A two-dimensional donor in a magnetic field B = 2

With a fixed charge and no spin, H = ½(p + A)² − 1/r, with A = (−y, x), in effective atomic units. Enclose E, the lowest level with L_z = m = 0, in the 2D continuum.

Bounds, including intermediate ones, are rounded outwards (lower ones down, upper ones up), and each ε up to which W ≥ 0 is proved is rounded down. Gaps and percentages come from the printed numbers.

In this sector H = H₀ − 1/r with H₀ = ½p² + ½r². Its transverse frequency is 1. Its spectrum in the sector starts at E₀ = 1.

Dropping the diamagnetic term leaves the Coulomb level n = 1/2, so E ≥ −2. Giving 0.47p² to the attraction puts its level n = 1/2 at −2/0.94. Then H₀ − 0.47p² starts at 1·√0.06 ≥ 0.244. Together, E ≥ −1.884. From above, the trial function e^(−λr) with n = 1/2 has ⟨H⟩ = 0.5λ² − 2λ + 0.75/λ², and λ = 2.2 gives E ≤ −1.825.

To prove E ≥ ε, show that H − ε has no negative eigenvalue. For a share t of the kinetic energy, write H − ε = [t(p² + λ²)/2 − 1/r] + W. The bracket is diagonal in the Sturmians, which are Coulomb functions with the common exponent λ and ⟨1/r⟩ = 1. Its entries are tλn − 1, with n = radial nodes + |m| + ½, so only the first few are negative. If W ≥ 0, then W ≥ WP(PWP)⁻¹PW for any projector P (Aronszajn), and with P on a few Sturmians that leaves a finite matrix. For one function φ, with w = ⟨s, Wφ⟩ on each Sturmian s, the determinant changes sign, so that one negative eigenvalue is lifted, if ⟨φ, Wφ⟩ + Σw²/(tλn − 1) < 0. Sturmians left out of a table have w = 0.

Take t = 0.7483, λ = 2.5 and ε = −1.838. Then H₀ − 0.37415p² starts at 1·√0.2517 ≥ 0.50169. That is at least ε + tλ²/2 = 0.5004375, so W ≥ 0. For the single Sturmian φ with n = 1/2,
  Wφ = [0.314625/r − 1.287 + ½r²]φ.
The table has each operator's element between s and φ at λ = 1. By scaling, w is their sum with the weights −1.287/2.5 = −0.5148 and 0.5/2.5³ = 0.032, plus 0.314625 for s = φ.
s (n) | overlap | r² | w | tλn − 1 | w²/(tλn − 1)
1/2 | 1/2 | 3/4 | 0.08123 | −0.064625 | −0.1021
3/2 | −1/2 | −9/4 | 0.1854 | 1.806125 | 0.01903
5/2 | 0 | 9/4 | 0.07200 | 3.676875 | 0.001410
7/2 | 0 | −3/4 | −0.02400 | 5.547625 | 1.0e-4
The last column and ⟨φ, Wφ⟩ = 0.08123 add up to −3.3e-4 < 0. That lifts the bracket's only negative entry, so E ≥ −1.838.

Now P takes all Sturmians with n ≤ N. The upper bound is Rayleigh–Ritz's in the same shells, with its own λ, and both are checked in interval arithmetic.
N | functions | λ | t | lower | upper | gap/binding | seconds, given λ
1/2 | 1 | 2.4 | 0.7949 | −1.8367 | −1.825 | 0.0041 | 0.02
3/2 | 2 | 3 | 0.556 | −1.83659 | −1.8348 | 6.3e-4 | 0.02
5/2 | 3 | 2.5 | 0.7481 | −1.836222 | −1.83597 | 8.9e-5 | 0.03
9/2 | 5 | 2.7 | 0.663 | −1.8362085 | −1.8362010 | 2.6e-6 | 0.03
13/2 | 7 | 3 | 0.5561 | −1.83620751 | −1.83620718 | 1.2e-7 | 0.03
The binding energy obeys 2.83620718 ≤ E₀ − E ≤ 2.83620751, and relative gaps use its lower end. The earlier lower bounds fall short of the best upper one by 5.8% (free atom), 1.7% (shared kinetic energy) and 0.063% (one-function projection).

Perturbation theory from −2 adds 0.1875 at first order, and −0.03882 (|m| = 0) at second order. Its total, −1.8513, is below the best lower bound by 0.53% of the binding energy.

At N = 5/2 and λ = 2.5, a small t leaves more Sturmians with tλn < 1, and a large t makes W ≥ 0 fail sooner:
t | 1/(tλ) | W ≥ 0 is proved up to ε = | lower
0.07 | 5.71 | 0.745 | none found
0.2 | 2.00 | 0.269 | −1.8450
0.4 | 1.00 | −0.476 | −1.8382
0.7481 | 0.535 | −1.836 | −1.836222
0.87 | 0.460 | −2.359 | −2.359

The best Ritz function's moments (uncertified), with the first trial's in brackets, are ⟨1/r⟩ ≈ 4.26 (4.40) and ⟨r²⟩ ≈ 0.296 (0.310).

Other levels, bounded the same way:
sector | level | lower | upper | level − E ≥ | ≤
m = −1 | 1 | 0.0396 | 0.0397 | 1.8758 | 1.8760
m = −2 | 1 | 0.3116 | 0.3117 | 2.1478 | 2.1480
m = −3 | 1 | 0.4346 | 0.4347 | 2.2708 | 2.2710

The sector's lowest level of H + gr² is concave in g, and its slope is the mean ⟨r²⟩. So the chords between lower bounds at ±g and E ≤ −1.83620718 enclose that mean.
g | lower at g | lower at −g | mean ≥ | ≤
0.1 | −1.80710453 | −1.86624895 | 0.2910 | 0.3005
0.01 | −1.83325709 | −1.83916780 | 0.2950 | 0.2961
0.002 | −1.83561700 | −1.83679928 | 0.29509 | 0.29605
The magnetic moment is −dE/dB = −½⟨r²⟩, so it lies between −0.14803 and −0.14754.